A particle in a wavy disc with the harmonics 2 and 3

A hard wall follows (0.8ρ cos t, ρ sin t), with ρ = 1 − 0.1 cos 2t + 0.1 cos 3t. Bound the lowest eigenvalue λ of the continuum −∇² inside.

Bounds, including those on the sums u and v, are rounded outwards (lower ones down, upper ones up). Percentages come from the printed bounds.

The area is 0.808π, so Faber–Krahn gives λ ≥ 7.157. In polar coordinates, these two sums solve −∇²ψ = k²ψ exactly, for k = 2.76 and 2.91:

u = J₀(2.76r) + 0.08 J₁(2.76r) cos θ − 0.62 J₂(2.76r) cos 2θ + 0.62 J₃(2.76r) cos 3θ
v = J₀(2.91r) + 0.16 J₁(2.91r) cos θ − 0.53 J₂(2.91r) cos 2θ + 0.48 J₃(2.91r) cos 3θ

Along the part of the wall that symmetry doesn't repeat, with each term rounded to four decimals and left out if that gives zero:

t | r, θ | u on the wall | v on the wall
0° | 0.800, 0.0° | 0.1059 + 0.0444 − 0.2459 + 0.1015 = 0.0059 | 0.0405 + 0.0856 − 0.2220 + 0.0888 = −0.0071
15° | 0.802, 18.5° | 0.1029 + 0.0420 − 0.1968 + 0.0578 = 0.0059 | 0.0374 + 0.0810 − 0.1776 + 0.0505 = −0.0087
30° | 0.812, 35.8° | 0.0881 + 0.0357 − 0.0787 − 0.0315 = 0.0136 | 0.0224 + 0.0685 − 0.0709 − 0.0275 = −0.0075
45° | 0.842, 51.3° | 0.0434 + 0.0268 + 0.0569 − 0.1026 = 0.0245 | −0.0226 + 0.0509 + 0.0510 − 0.0894 = −0.0101
60° | 0.906, 65.2° | −0.0490 + 0.0167 + 0.1794 − 0.1295 = 0.0176 | −0.1141 + 0.0309 + 0.1592 − 0.1120 = −0.0360
75° | 1.004, 77.9° | −0.1725 + 0.0070 + 0.2689 − 0.0980 = 0.0054 | −0.2319 + 0.0123 + 0.2340 − 0.0838 = −0.0694
90° | 1.100, 90.0° | −0.2720 + 0.3016 = 0.0296 | −0.3204 + 0.2562 = −0.0642
105° | 1.143, 102.1° | −0.3081 − 0.0047 + 0.2743 + 0.1232 = 0.0847 | −0.3501 − 0.0070 + 0.2301 + 0.1031 = −0.0239
120° | 1.097, 114.8° | −0.2693 − 0.0110 + 0.1955 + 0.1875 = 0.1027 | −0.3182 − 0.0177 + 0.1663 + 0.1580 = −0.0116
135° | 0.970, 128.7° | −0.1318 − 0.0224 + 0.0636 + 0.1391 = 0.0485 | −0.1937 − 0.0402 + 0.0557 + 0.1194 = −0.0588
150° | 0.812, 144.2° | 0.0881 − 0.0357 − 0.0787 + 0.0315 = 0.0052 | 0.0224 − 0.0685 − 0.0709 + 0.0275 = −0.0895
165° | 0.687, 161.5° | 0.2845 − 0.0441 − 0.1628 − 0.0395 = 0.0381 | 0.2248 − 0.0875 − 0.1491 − 0.0349 = −0.0467
180° | 0.640, 180.0° | 0.3595 − 0.0465 − 0.1848 − 0.0583 = 0.0699 | 0.3037 − 0.0931 − 0.1702 − 0.0518 = −0.0114

A fine grid with a bound on the second derivative proves u ≥ 0.0051 and v ≤ −0.0067 on the whole wall. As v(0) = 1, a nodal domain of v lies inside, so λ ≤ 2.91² = 8.4681. If u were negative somewhere inside, that nodal domain would have the level 2.76², and so by Faber–Krahn an area of at least 0.7591π. For r ≤ 0.25, |Jₘ(x)| ≤ (x/2)ᵐ/m! gives u ≥ J₀(0.69) − 0.069 > 0. The remaining area 0.7455π is too small. So u is positive, and by Barta λ ≥ 2.76² = 7.6176. Linear programs for the coefficients, which must leave a margin for the gaps in the grid, give:

highest order | lower | upper | gap/upper | time
0 | 4.4 | 14.2 | 69% | 0.2 s
1 | 4.7 | 11.1 | 58% | 0.3 s
2 | 6.51 | 9.48 | 31% | 0.4 s
4 | 7.69 | 8.34 | 7.8% | 0.4 s
7 | 7.87 | 8.12 | 3.1% | 0.5 s
11 | 7.965 | 8.018 | 0.66% | 0.8 s
17 | 7.982 | 8.000 | 0.23% | 1.5 s

The best lower bound, 7.982, beats Faber–Krahn by 12%.